Stability against breakup of charges (+2, +1, −1, −1, −1) of masses (10, 3, 1, 1, 1) in a plane

Five point charges move in a continuous plane, with H = Σ pᵢ²/2mᵢ + Σᵢ<ⱼ qᵢqⱼ/rᵢⱼ and ħ = 1. Particles 1 to 5 have charges +2, +1, −1, −1, −1 and masses 10, 3, 1, 1, 1. E is the bottom of the spectrum, at zero total momentum. No exclusion principle is imposed, as if identical particles were bosons or all had different internal states. Labels such as 13 name groups of particles. Is there a bound state, and by how much?

All bounds are rounded outwards (lower ones down, upper ones up), with T and the required −V rounded up. Percentages come from the printed numbers and, except the first trial function's, are rounded down.

By the HVZ theorem the continuum starts at the lowest breakup into two fragments. A trial energy proves binding only against lower bounds on those. A fragment with no attraction counts as 0, and a pair with attraction −g/r and ν = 1/mᵢ + 1/mⱼ has −2g²/ν. Triples are bounded below by a verified local energy (Barta) or by their pairs, and quadruples by a splitting into triples. Upper bounds come from Gaussians or from their own breakups. Rounded outwards:
13, 14, 15: g = 2, ν = 1.1, energy [−7.2728, −7.2727]
23, 24, 25: g = 1, ν = 4/3, energy −1.5
123, 124, 125: [−7.2921, −7.2727], not shown to be below its pair 13
134, 135, 145: [−10.8188, −10.7860], at least 48% below its pair 13
234, 235, 245: [−1.6876, −1.6706], at least 11% below its pair 23
1234, 1235, 1245: [−11.5626, −10.9060]
1345: [−12.2453, −11.6953]
2345: [−2.2560, −1.6706]

The breakups, up to symmetry, are:
fragments | their charges | energy
134 + 25 | 0, 0 | [−12.3188, −12.2860]
1345 + 2 | −1, +1 | [−12.2453, −11.6953]
1234 + 5 | +1, −1 | [−11.5626, −10.9060]
234 + 15 | −1, +1 | [−8.9604, −8.9433]
123 + 45 | +2, −2 | [−7.2921, −7.2727]
2345 + 1 | −2, +2 | [−2.2560, −1.6706]
345 + 12 | −3, +3 | 0
The lowest is 134 + 25.

A first trial function is exp(−Σ aᵢⱼrᵢⱼ²), with a₁₃ = a₁₄ = a₁₅ = 2.2, a₂₃ = a₂₄ = a₂₅ = 0.25 and the rest zero. Its kinetic energy is Σaν ≈ (3 × 2.2 × 1.1 + 3 × 0.25 × 4/3) ≈ 8.26. Each ⟨1/r⟩ is √(2π/Ω), where Ω is the pair's resistance in a network of conductances aᵢⱼ: Ω₁₂ = 1.485, Ω₁₃ = Ω₁₄ = Ω₁₅ = 0.4236, Ω₂₃ = Ω₂₄ = Ω₂₅ = 1.605, Ω₃₄ = Ω₃₅ = Ω₄₅ = 0.8163. The potential energy is 2 × 2.057 − 6 × 3.851 − 3 × 1.979 + 3 × 2.774 ≈ −16.61. The total, about −8.35, is 32% short of −12.3188.

Sums of such Gaussians, symmetrized and with every aᵢⱼ locally optimized as a random search adds terms, under a growing cap on their widths, give in ball arithmetic the upper bounds U. Margins are relative, and rounded down.
Gaussians | U | margin below −12.3188 | below −12.2860 (no proof) | seconds
1 | −10.90 | −11.6% | −11.3% | 0.02
4 | −12.95 | 5.12% | 5.40% | 0.09
12 | −13.58 | 10.2% | 10.5% | 0.5
35 | −13.7051 | 11.2% | 11.5% | 1.6
100 | −13.7290 | 11.4% | 11.7% | 6.2
300 | −13.7318 | 11.4% | 11.7% | 37

U first passes −12.3188 with four Gaussians. The system is bound, by at least 1.41. A separate splitting of H into triples gives E ≥ −17.004, so the binding energy is at most 4.72.

In the last trial state (⟨1/r⟩ is rounded so as to raise the energy, and ⟨r⟩ is uncertified):
pairs | qᵢqⱼ | ⟨1/r⟩ | ⟨r⟩ | ⟨r⟩ of the pair alone
12 | +2 | 2.1156 | 0.634 | –
13, 14, 15 | −2 | 5.2897 | 0.419 | 0.275
23, 24, 25 | −1 | 2.6592 | 0.658 | 0.667
34, 35, 45 | +1 | 2.6738 | 0.630 | –
Its potential energy is thus V ≤ −27.463, and its kinetic energy is found to be T ≤ 11.736/m₁ + 2.0871/m₂ + 3.9542/m₃ + 3.9542/m₄ + 3.9542/m₅. For other masses the same state, best dilated, gives E ≤ −V²/(4T). That proves binding if it's below each breakup whose fragments don't have opposite charges, since a 1/r tail binds any that do. For a fragment of three or more, lighter particles keep the lower bound, and ones f times as heavy at worst multiply it by f. For example:
change | T | E ≤ | those breakups ≥ | verdict
m₁ × 0.8 | 14.026 | −13.443 | −12.319 (134 + 25) | bound
m₁ × 1.25 | 13.498 | −13.969 | −15.024 (134 + 25) | undecided
m₂ × 0.8 | 13.906 | −13.559 | −12.231 (134 + 25) | bound
m₃ × 0.8 | 14.721 | −12.808 | −12.319 (134 + 25) | bound
m₃ × 1.25 | 12.942 | −14.569 | −15.024 (134 + 25) | undecided
m₃, m₄ and m₅ × 1.25 | 11.360 | −16.598 | −15.289 (134 + 25) | bound
At the original masses it's enough that −V ≥ 26.013 > √(4 × 13.732 × 12.3188). The repulsions add up to at most 12.26 and can only raise thresholds, so they could all be 11% stronger.